Counting the levels of NaF¹⁹⁺ under −8 at R = 1

An electron in ℝ³ has H = −½Δ − 11/r_A − 9/r_B in atomic units, with A and B fixed 1 apart. How many states, not counting spin, lie below E = −8?

Intervals for energies are rounded outwards (lower ends down, upper ends up). The percentage comes from the printed numbers.

The united atom, of charge 20, has n < 5 there, or 1 + 4 + 9 + 16 = 30 states. The classical phase space holds 37.0. None of this is a proof.

With ξ = r_A+r_B, η = r_B−r_A and axial angular momentum ±m, 2r_Ar_B(H + 8) splits into
X = −∂(ξ²−1)∂ + m²/(ξ²−1) + 4(ξ²−1) − 20ξ and Y = −∂(1−η²)∂ + m²/(1−η²) + 4(1−η²) − 2η.
Its positive prefactor keeps the number of negative directions, so each pair of eigenvalues with αᵢ + βⱼ < 0 is one level under −8, whose united-atom name has l = j+m and n = i+l+1. On Laguerre and Legendre series X and Y are diagonal plus squares. Dropping all squares gives αᵢ ≥ 4(2i+m+1) − m²/4 − 40 and βⱼ ≥ l(l+1) − 2. Keeping the squares among the first N and L coefficients raises these floors, and setting the other coefficients to zero gives ceilings. That brackets the number of levels at each m:
N | L | m=0 | m=1 | m=2 | m=3 | m≥4 | states | time
0 | 0 | 0–22 | 0–15 | 0–10 | 0–5 | 0–1 | 0–84 | 1 ms
2 | 3 | 6–22 | 5–12 | 4–7 | 1–2 | 0 | 26–64 | 5 ms
3 | 5 | 11–16 | 7–9 | 4 | 1 | 0 | 35–44 | 7 ms
4 | 7 | 12–13 | 8 | 4 | 1 | 0 | 38–39 | 9 ms
5 | 9 | 12 | 8 | 4 | 1 | 0 | 38 | 10 ms

Here are the eigenvalues, each certified to a unit in its last place, and the last β with which each α has a negative sum. All of them grow with m, so the first empty m ends the list.
m = 0: α = −24.7, −18.2, −10.5, 0.2, …; β = 1.4, 4.3, 8.1, 14.0, 22.0, 32.0, …. −24.7 pairs up to 22.0 (1sσ to 5gσ); −18.2 pairs up to 14.0 (2sσ to 5fσ); −10.5 pairs up to 8.1 (3sσ to 5dσ).
m = 1: α = −24.1, −15.8, −6.0, 6.0, …; β = 4.8, 8.4, 14.2, 22.1, 32.1, …. −24.1 pairs up to 22.1 (2pπ to 5gπ); −15.8 pairs up to 14.2 (3pπ to 5fπ); −6.0 pairs up to 4.8 (4pπ).
m = 2: α = −23.1, −13.1, −1.8, …; β = 9.3, 14.7, 22.4, 32.3, …. −23.1 pairs up to 22.4 (3dδ to 5gδ); −13.1 pairs up to 9.3 (4dδ).
m = 3: α = −21.7, −10.3, …; β = 15.5, 22.9, …. −21.7 pairs up to 15.5 (4fφ).
m = 4: α = −20.0, …; β = 23.6, …. No sum is negative.
That makes exactly 12 + 2×(8 + 4 + 1) = 38 states.

Compared with the united atom, 5fσ, 5fπ, 5gσ, 5dσ, 5gπ and 5gδ have sunk below −8 while 4sσ has risen above −8. As 38 > 30, merging the nuclei, which does bound the ground state from below, fails for excited ones. The last level in is 5gδ, in [−8.23, −8.22], and the first out is 5gφ, in [−7.65, −7.64]. Phase space was 2.6% too low.

At R = 2, X's last terms become 16(ξ²−1) − 40ξ, and Y's 16(1−η²) − 4η.
m = 0: α = −37.6, −26.9, −11.5, 7.2, …; β = 3.5, 10.3, 15.4, 20.8, 28.4, 38.3, …. −37.6 pairs up to 28.4 (1sσ to 5gσ); −26.9 pairs up to 20.8 (2sσ to 5fσ); −11.5 pairs up to 10.3 (3sσ, 4pσ).
m = 1: α = −33.9, −20.3, −3.0, …; β = 10.8, 16.1, 21.2, 28.7, 38.5, …. −33.9 pairs up to 28.7 (2pπ to 5gπ); −20.3 pairs up to 16.1 (3pπ, 4dπ).
m = 2: α = −29.61, −13.68, …; β = 18.01, 22.70, 29.70, …. −29.61 pairs up to 22.70 (3dδ, 4fδ).
m = 3: α = −24.9, …; β = 25.5, …. No sum is negative.
That makes exactly 11 + 2×(6 + 2) = 27 states. From R = 1, the list loses 4fφ, 4dδ, 4pπ, 5gδ, 5fπ and 5dσ.

At R = 4, X's last terms become 64(ξ²−1) − 80ξ, and Y's 64(1−η²) − 8η.
m = 0: α = −68.6, −42.6, −11.9, 22.6, …; β = 7.5, 22.4, 36.1, 48.4, 58.6, 67.1, 77.3, …. −68.6 pairs up to 67.1 (1sσ to 6hσ); −42.6 pairs up to 36.1 (2sσ to 4dσ); −11.9 pairs up to 7.5 (3sσ).
m = 1: α = −56.8, −28.3, 4.4, …; β = 22.9, 36.7, 49.0, 59.3, …. −56.8 pairs up to 49.0 (2pπ to 4fπ); −28.3 pairs up to 22.9 (3pπ).
m = 2: α = −44.8, −13.9, …; β = 38.3, 50.8, …. −44.8 pairs up to 38.3 (3dδ).
m = 3: α = −32.5, …; β = 53.7, …. No sum is negative.
That makes exactly 10 + 2×(4 + 1) = 20 states. From R = 1, the list gains 6hσ but loses 4fφ, 4fδ, 4dδ, 4dπ, 4pπ, 4pσ, 5gδ, 5gπ, 5fπ, 5fσ and 5dσ.